A strict-correlation bound on the ground state of four electrons hopping on 7 sites of a simple cubic lattice

A finite lattice model has four spin-polarized electrons, at most one per site. The sites are A (1,0,0), B (0,1,0), C (1,1,0), D (0,2,0), E (1,0,1), F (0,1,1), G (1,1,1). The softened Coulomb pair energy 300/√(r² + 9) is rounded to w = 95, 90, 87, 80, 77 at squared distances r² = 1, 2, 3, 5, 6. With n_i counting the particles on site i, the Hamiltonian is Ĥ = T + W, where W is the total repulsion and T hops with amplitude −t = −5 along the bonds AC, AE, BC, BD, BF, CG, EG, FG. E₀ is its lowest eigenvalue.

Bounds are rounded outwards (lower ones down, upper ones up). Gaps come from the printed numbers.

The pair energies are
   B  C  D  E  F  G
A 90 95 80 95 87 90
B    95 95 87 95 90
C       90 90 90 95
D          77 90 87
E             90 95
F                95

Upper bounds. Without hopping, the best configuration (list of occupied sites) is ADEF, with repulsion 80 + 95 + 87 + 77 + 90 + 90 = 519, so E₀ ≤ 519. A trial vector from diagonalizing 35 states gives E₀ ≤ 508.127, with ⟨n⟩ = A 0.81, B 0.23, C 0.24, D 0.97, E 0.89, F 0.59, G 0.26 (rounding makes them total 3.99). Gaps are relative to the 10.873 that hopping gains.

Lower bounds. For any potential u, Ĥ = (T + Σ u_i n_i) + (W − Σ u_i n_i). The first part describes free fermions, and is at least the sum of its lowest filled levels, which are rounded down here. The second is classical, and is at least its minimum over the 35 configurations.
1. Take u = 0. The filled levels sum to −12.369 − 6.262 − 2.796 + 0.000 = −21.427. The classical minimum is 519, at ADEF. So E₀ ≥ 497.573 (gap 97%).
2. Take the mean field of the trial occupations, Σ_{j≠i} w_ij ⟨n_j⟩, rounded and shifted: u = (27, 92, 91, 0, 18, 53, 88). The filled levels sum to −0.274 + 15.409 + 28.841 + 51.669 = 95.645. The classical minimum is 560 − 324 = 236, at BCFG. So E₀ ≥ 331.645 (gap 1623%).
3. Maximize over u, which is Kohn–Sham theory with the strictly correlated functional, and round: u = (15, 20, 23, 0, 12, 15, 20). The filled levels sum to −1.369 + 5.156 + 10.818 + 15.663 = 30.268. The classical minimum is 555 − 78 = 477, at ABCG (tied with 9 others). So E₀ ≥ 507.268 (gap 7.9%).

Before u is rounded, mixtures of the free ground states and of the classical minima share one density, A 0.72, B 0.29, C 0.29, D 0.97, E 0.83, F 0.62, G 0.28 (uncertified). The determinant of the filled levels is itself a trial state, with energy at most 508.8. The gap of 0.859 has two sources: the trial vector lies 0.309 above step 3's sum of levels and 0.550 above its classical minimum. Eight of the vector's likeliest configurations are
configuration | repulsion W | Σu | W − Σu above its minimum | probability
ADEF | 80 + 95 + 87 + 77 + 90 + 90 = 519 | 42 | 0 | 0.391
ABDE | 90 + 80 + 95 + 95 + 87 + 77 = 524 | 47 | 0 | 0.135
ADEG | 80 + 95 + 90 + 77 + 87 + 95 = 524 | 47 | 0 | 0.120
CDEF | 90 + 90 + 90 + 77 + 90 + 90 = 527 | 50 | 0 | 0.110
ACDE | 95 + 80 + 95 + 90 + 90 + 77 = 527 | 50 | 0 | 0.053
ADFG | 80 + 87 + 90 + 90 + 87 + 95 = 529 | 50 | 2 | 0.041
ABDG | 90 + 80 + 90 + 95 + 90 + 87 = 532 | 55 | 0 | 0.032
CDEG | 90 + 90 + 95 + 77 + 87 + 95 = 534 | 55 | 2 | 0.030

Changing the hopping, with u optimized anew and each gap relative to that hopping's gain:
t | E₀ ≥, with u = 0 | E₀ ≥, best u | E₀ ≤ | gap
2 | 510.4 | 516.489 | 516.636 | 6.2%
5 | 497.5 | 507.268 | 508.127 | 7.9%
20 | 433.2 | 446.79 | 449.23 | 3.5%
50 | 304.7 | 319.72 | 322.47 | 1.4%
200 | −338.1 | −322.07 | −319.24 | 0.34%